CN¹²⁺ at a bond length of 0.3: bounding the electron's mean position along the axis from both sides by a moment bootstrap

An electron moves around two fixed nuclei on the z axis: A, of charge 7, at z = −0.15, and B, of charge 6, at z = 0.15. Its distances are a from A and b from B. E is the ground-state energy. In atomic units, without the constant Coulomb energy between A and B,
  H = −∇²/2 + V, with V = −7/a − 6/b.
Take it as known from a trial state that E ≤ −47.4528. The trial state's other means are not bounds, however. The task is to bound the electron's mean position along the axis in the exact state, without a basis set.

Use the prolate spheroidal coordinates λ = 10(a + b)/3 and μ = 10(a − b)/3, and let p = λ² − μ², so that λ ≥ 1, −1 ≤ μ ≤ 1 and V = 20μ/(3p) − 260λ/(3p). The lowest state is unique and has no nodes, so it is a function of λ and μ. With Δ = ∇²,
  |∇λ|² = 400(λ² − 1)/(9p), |∇μ|² = 400(1 − μ²)/(9p), ∇λ·∇μ = 0, Δλ = 800λ/(9p), Δμ = −800μ/(9p).
The quantity to bound is the mean of O = 3λμ/20. In the trial state, which comes from a large variational calculation, this mean is about −0.0352 (computed).

Let ψ be the lowest state, ⟨X⟩ the mean of X with weight |ψ|², and g = ∇ ln ψ. For any function f, ⟨f(H − E)⟩ = 0, which after integrating by parts reads
  ⟨f|g|²/2 + f(V − E) − Δf/4⟩ = 0.
For any vector field Y, integrating by parts gives
  ⟨Y·g + div Y/2⟩ = 0,
where div(h∇v) = ∇h·∇v + hΔv. Here Y and ∇f must stay bounded near the charges, have no jumps, and grow at most like a power, so that no boundary term is left. The bootstrap keeps a few of these identities, forgets that they come from a wave function, and allows any probability distribution of the configuration and of g that satisfies them. The bound is the most extreme mean of any allowed distribution. An identity that this distribution already satisfies can't improve it alone. One that it violates may not either, if other distributions tie with it. To prove a bound, add the identities with multipliers, so that f and Y become sums. Completing the square in g gives
  ⟨f(V − E) − Δf/4 + div Y/2 − |Y|²/(2f)⟩ ≤ 0, provided that f ≥ 0.
As f ≥ 0, this stays true with E raised to −47.4528. Call the function in these brackets U. Then if O + U ≥ C everywhere, ⟨O⟩ ≥ C, and if O − U ≤ C everywhere, ⟨O⟩ ≤ C. “Proved” means that this was verified rigorously for all configurations by Bernstein subdivision. Proved bounds are rounded outwards. Limits are for ε → 0⁺, and a vanishing probability can still add to a mean that is large there. The distributions are rounded, so they meet even the kept identities only to within about 3% of their terms.

Each round scans a list of 26 simple identities for single additions, taking each f with its matching Y. It also looks for groups, by adding all the identities up to some degree and, if they gain, dropping the least useful in turn. It sets aside additions that gain too little, are numerically doubtful, or would bring more than 6 new identities or 14 in all. Of the rest it keeps the one with the largest estimate of ln(old gap/new gap)/(n + 1), even if another has a better bound. Here n is the number of identities added, and the gap is to the trial state's mean of O. Any other additions shown are picked afterwards, and only if their bounds are worse and don't nearly tie. The tests on the distributions also come afterwards, and play no part in the choice.

First the lower bound. Start with (1) and (2):
  (1) f = 1: ⟨|g|²⟩/2 + 20⟨μ/p⟩/3 − 260⟨λ/p⟩/3 − E = 0.
  (2) Y = ∇λ: ⟨∇λ·g⟩ + 400⟨λ/p⟩/9 = 0.
No bound is found with these alone, so the search first adds (3):
  (3) f = λ: ⟨λ|g|²⟩/2 − 200⟨λ/p⟩/9 − 260⟨λ²/p⟩/3 + 20⟨λμ/p⟩/3 − E⟨λ⟩ = 0.
With f = 0.0032λ − 0.0026 and Y = 0.004∇λ, ⟨O⟩ ≥ −0.43 is proved.

Round 1. Some of the candidate identities:
  (4) Y = μ∇λ: ⟨μ∇λ·g⟩ + 400⟨λμ/p⟩/9 = 0.
  (5) Y = λ²μ∇μ: ⟨λ²μ∇μ·g⟩ + 200⟨λ²/p⟩/9 − 200⟨λ²μ²/p⟩/3 = 0.
  (6) Y = λ∇μ: ⟨λ∇μ·g⟩ − 400⟨λμ/p⟩/9 = 0.
Adding identities to those kept so far would give (computed):
  (4): no gain (meaning under about 1% of what is left to gain)
  (5): ⟨O⟩ ≥ −0.24
  (6): ⟨O⟩ ≥ −0.34
Keep (5). With f = 0.0032λ − 0.0006 and Y = 0.005∇λ − 0.003λ²μ∇μ, ⟨O⟩ ≥ −0.25 is proved.

Round 2. Some of the candidate identities:
  (7) f = λμ: ⟨λμ|g|²⟩/2 + 20⟨λμ²/p⟩/3 − 260⟨λ²μ/p⟩/3 − E⟨λμ⟩ = 0.
  (8) Y = λμ∇λ: ⟨λμ∇λ·g⟩ + 200⟨λ²μ/p⟩/3 − 200⟨μ/p⟩/9 = 0.
  (9) f = μ: ⟨μ|g|²⟩/2 + 200⟨μ/p⟩/9 − 260⟨λμ/p⟩/3 + 20⟨μ²/p⟩/3 − E⟨μ⟩ = 0.
  (10) Y = μ∇μ: ⟨μ∇μ·g⟩ + 200⟨1/p⟩/9 − 200⟨μ²/p⟩/3 = 0.
  (11) Y = λ∇λ: ⟨λ∇λ·g⟩ + 200⟨λ²/p⟩/3 − 200⟨1/p⟩/9 = 0.
  (12) Y = ∇μ: ⟨∇μ·g⟩ − 400⟨μ/p⟩/9 = 0.
Adding identities to those kept so far would give (computed):
  (7) and (8): ⟨O⟩ ≥ −0.195
  (4): no gain
  (6): ⟨O⟩ ≥ −0.232
  (4), (6), (9), (10) and (11): ⟨O⟩ ≥ −0.103
  (12): ⟨O⟩ ≥ −0.235
Keep (4), (6), (9), (10) and (11). Leaving one of them out would give, for example (computed):
  (4), (6), (9) and (10) alone: ⟨O⟩ ≥ −0.130
  (4), (9), (10) and (11) alone: ⟨O⟩ ≥ −0.166
With f = 0.008 + 0.0073λ − 0.01μ and Y = (0.016 + 0.008λ − 0.009μ)∇λ + (0.0055λ − 0.015μ − 0.0002λ²μ)∇μ, ⟨O⟩ ≥ −0.105 is proved.

Round 3. Adding identities to those kept so far would give (computed):
  (7) and (8): ⟨O⟩ ≥ −0.067
  (12): ⟨O⟩ ≥ −0.094
Keep (7) and (8). Leaving one of them out would give, for example (computed):
  (7) alone: ⟨O⟩ ≥ −0.078
  (8) alone: ⟨O⟩ ≥ −0.085
With f = 0.0064 + 0.0078λ − 0.0023μ − 0.0062λμ and Y = (0.0116 + 0.011λ − 0.003μ − 0.007λμ)∇λ + (0.006λ − 0.01μ − 0.0021λ²μ)∇μ, ⟨O⟩ ≥ −0.069 is proved.

Round 4. Some of the candidate identities:
  (13) Y = μ²∇λ: ⟨μ²∇λ·g⟩ + 400⟨λμ²/p⟩/9 = 0.
  (14) Y = λ²∇μ: ⟨λ²∇μ·g⟩ − 400⟨λ²μ/p⟩/9 = 0.
  (15) f = λ²: ⟨λ²|g|²⟩/2 + 200⟨1/p⟩/9 − 200⟨λ²/p⟩/3 − 260⟨λ³/p⟩/3 + 20⟨λ²μ/p⟩/3 − E⟨λ²⟩ = 0.
Adding identities to those kept so far would give (computed):
  (12): ⟨O⟩ ≥ −0.066
  (13): no gain
  (14): ⟨O⟩ ≥ −0.066
  (15): ⟨O⟩ ≥ −0.060
Keep (15). With f = 0.0192 + 0.00207λ − 0.0045μ + 0.0003λ² − 0.0055λμ and Y = (0.0247 + 0.005λ − 0.0055μ − 0.006λμ)∇λ + (0.007λ − 0.017μ − 0.0005λ²μ)∇μ, ⟨O⟩ ≥ −0.061 is proved.

Now the upper bound. Start with (1) and (2).
No bound is found with these alone, so the search first adds (3).
With f = 0.0032λ − 0.0024 and Y = 0.004∇λ, ⟨O⟩ ≤ 0.39 is proved.
The allowed distribution with the largest ⟨O⟩ is about this one (computed), which no wave function has:
  probability 0.953 at λ = 1.19, μ = 1 (on the axis, 0.029 from B), with g = −2.84∇λ
  probability 0.047 at λ = 30, μ = 1 (on the axis, 4.4 from B), with g = −0.0427∇λ

Round 1. Some of the candidate identities, tested on this distribution with E = −47.4528:
  (9) as above.
    Here the left side is 171 + 51 − 236 + 15 + 47 ≈ 48.
  (4) as above.
    Here the left side is −120 + 121 ≈ 1.
  (11) as above.
    Here the left side is −146 + 219 − 51 ≈ 22.
  (10) as above.
    Here the left side is 0 + 51 − 153 ≈ −102.
Adding identities to those kept so far would give (computed):
  (4) and (9): ⟨O⟩ ≤ 0.37
  (11): ⟨O⟩ ≤ 0.37
  (10): ⟨O⟩ ≤ 0.17
Keep (10). With f = 0.0333 + 0.0032λ and Y = 0.05∇λ − 0.03μ∇μ, ⟨O⟩ ≤ 0.18 is proved.
The allowed distribution with the largest ⟨O⟩ is about this one (computed), which no wave function has:
  probability 0.88 at λ = 1.61, μ = 0.67 (0.14 from B), with g = −1.3∇λ + 0.523∇μ
  probability 0.12 at λ = 1.07, μ = −0.73 (0.051 from A), with g = −1.36∇λ − 0.596∇μ
  probability 0.28ε at λ = 1/ε + 1, μ = 1 (far away, on the axis, on the side of B), with g = 0

Round 2. Some of the candidate identities, tested on this distribution with E = −47.4528:
  (12) as above.
    Here the left side is 2.83 − 5.87 ≈ −3.04.
  (9) as above.
    Here the left side is 16.0 + 2.9 − 25.1 + 1.9 + 23.8 ≈ 19.5.
  (11) as above.
    Here the left side is −62.6 + 85.9 − 13.5 ≈ 9.8.
  (4) as above.
    Here the left side is −24.1 + 12.9 ≈ −11.2.
Adding identities to those kept so far would give (computed):
  (12): ⟨O⟩ ≤ 0.165
  (9) and (11): ⟨O⟩ ≤ 0.069
  (4) and (9): ⟨O⟩ ≤ 0.101
Keep (9) and (11). Leaving one of them out would give, for example (computed):
  (11) alone: ⟨O⟩ ≤ 0.154
  (9) alone: ⟨O⟩ ≤ 0.109
With f = 0.018 + 0.012λ + 0.004μ and Y = (0.03 + 0.015λ)∇λ − 0.026μ∇μ, ⟨O⟩ ≤ 0.073 is proved.
The allowed distribution with the largest ⟨O⟩ is about this one (computed), which no wave function has:
  probability 0.614 at λ = 1.37, μ = 0.66 (0.11 from B), with g = −1.36∇λ + 0.463∇μ
  probability 0.37 at λ = 1.42, μ = −0.7 (0.11 from A), with g = −1.59∇λ − 0.565∇μ
  probability 0.016 at λ = 2.3, μ = 1 (on the axis, 0.20 from B), with g = −1.3∇λ + 0.524∇μ
  probability 0.24ε at λ = 1/ε + 1, μ = 1 (far away, on the axis, on the side of B), with g = −1.25∇λ

Round 3. Some of the candidate identities, tested on this distribution with E = −47.4528:
  (6) as above.
    Here the left side is 2.37 − 6.79 ≈ −4.42.
  (14) as above.
    Here the left side is 3.03 − 9.12 ≈ −6.09.
  (16) f = λ³: ⟨λ³|g|²⟩/2 + 200⟨λ/p⟩/3 − 400⟨λ³/p⟩/3 − 260⟨λ⁴/p⟩/3 + 20⟨λ³μ/p⟩/3 − E⟨λ³⟩ = 0.
    Here the left side tends to +∞.
  (12) as above.
    Here the left side is 1.84 − 5.12 ≈ −3.28.
  (17) Y = λ³∇λ: ⟨λ³∇λ·g⟩ + 1000⟨λ⁴/p⟩/9 − 200⟨λ²/p⟩/3 = 0.
    Here the left side tends to −∞.
Adding identities to those kept so far would give (computed):
  (6): ⟨O⟩ ≤ 0.066
  (14): ⟨O⟩ ≤ 0.067
  (12): ⟨O⟩ ≤ 0.066
  (16) and (17): ⟨O⟩ ≤ 0.028
Keep (16) and (17). Leaving one of them out would give, for example (computed):
  (16) alone: ⟨O⟩ ≤ 0.036
With f = 0.0553 − 0.0128λ + 0.0057μ + 0.00118λ³ and Y = (0.06 − 0.01λ + 0.0016λ³)∇λ − 0.031μ∇μ, ⟨O⟩ ≤ 0.031 is proved.
The allowed distribution with the largest ⟨O⟩ is about this one (computed), which no wave function has:
  probability 0.278 at λ = 1.39, μ = −0.6 (0.12 from A), with g = −1.35∇λ − 0.499∇μ
  probability 0.25 at λ = 1.48, μ = −0.6 (0.13 from A), with g = −1.37∇λ − 0.506∇μ
  probability 0.18 at λ = 1.11, μ = 0.74 (0.056 from B), with g = −1.09∇λ + 0.489∇μ
  probability 0.17 at λ = 2.32, μ = 0.66 (0.25 from B), with g = −1.29∇λ + 0.464∇μ
  probability 0.088 at λ = 3.04, μ = 1 (on the axis, 0.31 from B), with g = −1.35∇λ + 0.561∇μ
  probability 0.034 at λ = 1.93, μ = −0.64 (0.19 from A), with g = −1.47∇λ − 0.56∇μ

Round 4. Some of the candidate identities, tested on this distribution with E = −47.4528:
  (18) Y = λ²∇λ: ⟨λ²∇λ·g⟩ + 800⟨λ³/p⟩/9 − 400⟨λ/p⟩/9 = 0.
    Here the left side is −147 + 185 − 39 ≈ −1.
  (13) as above.
    Here the left side is −18.5 + 17.6 ≈ −0.9.
  (19) f = μ²: ⟨μ²|g|²⟩/2 − 200⟨1/p⟩/9 + 200⟨μ²/p⟩/3 − 260⟨λμ²/p⟩/3 + 20⟨μ³/p⟩/3 − E⟨μ²⟩ = 0.
    Here the left side is 13.1 − 14.0 + 19.1 − 34.4 + 0.4 + 22.0 ≈ 6.2.
  (12) as above.
    Here the left side is −1.64 − 1.48 ≈ −3.12.
Adding identities to those kept so far would give (computed):
  (18): no gain
  (13) and (19): ⟨O⟩ ≤ 0.006
  (12): ⟨O⟩ ≤ 0.024
Keep (13) and (19). Leaving one of them out would give, for example (computed):
  (13) alone: no gain
  (19) alone: ⟨O⟩ ≤ 0.020
With f = 0.03812 − 0.001λ + 0.005μ + 0.007μ² + 0.0006λ³ and Y = (0.0456 + 0.003λ + 0.007μ² + 0.0008λ³)∇λ − 0.024μ∇μ, ⟨O⟩ ≤ 0.008 is proved.

Together, −0.061 ≤ ⟨O⟩ ≤ 0.008.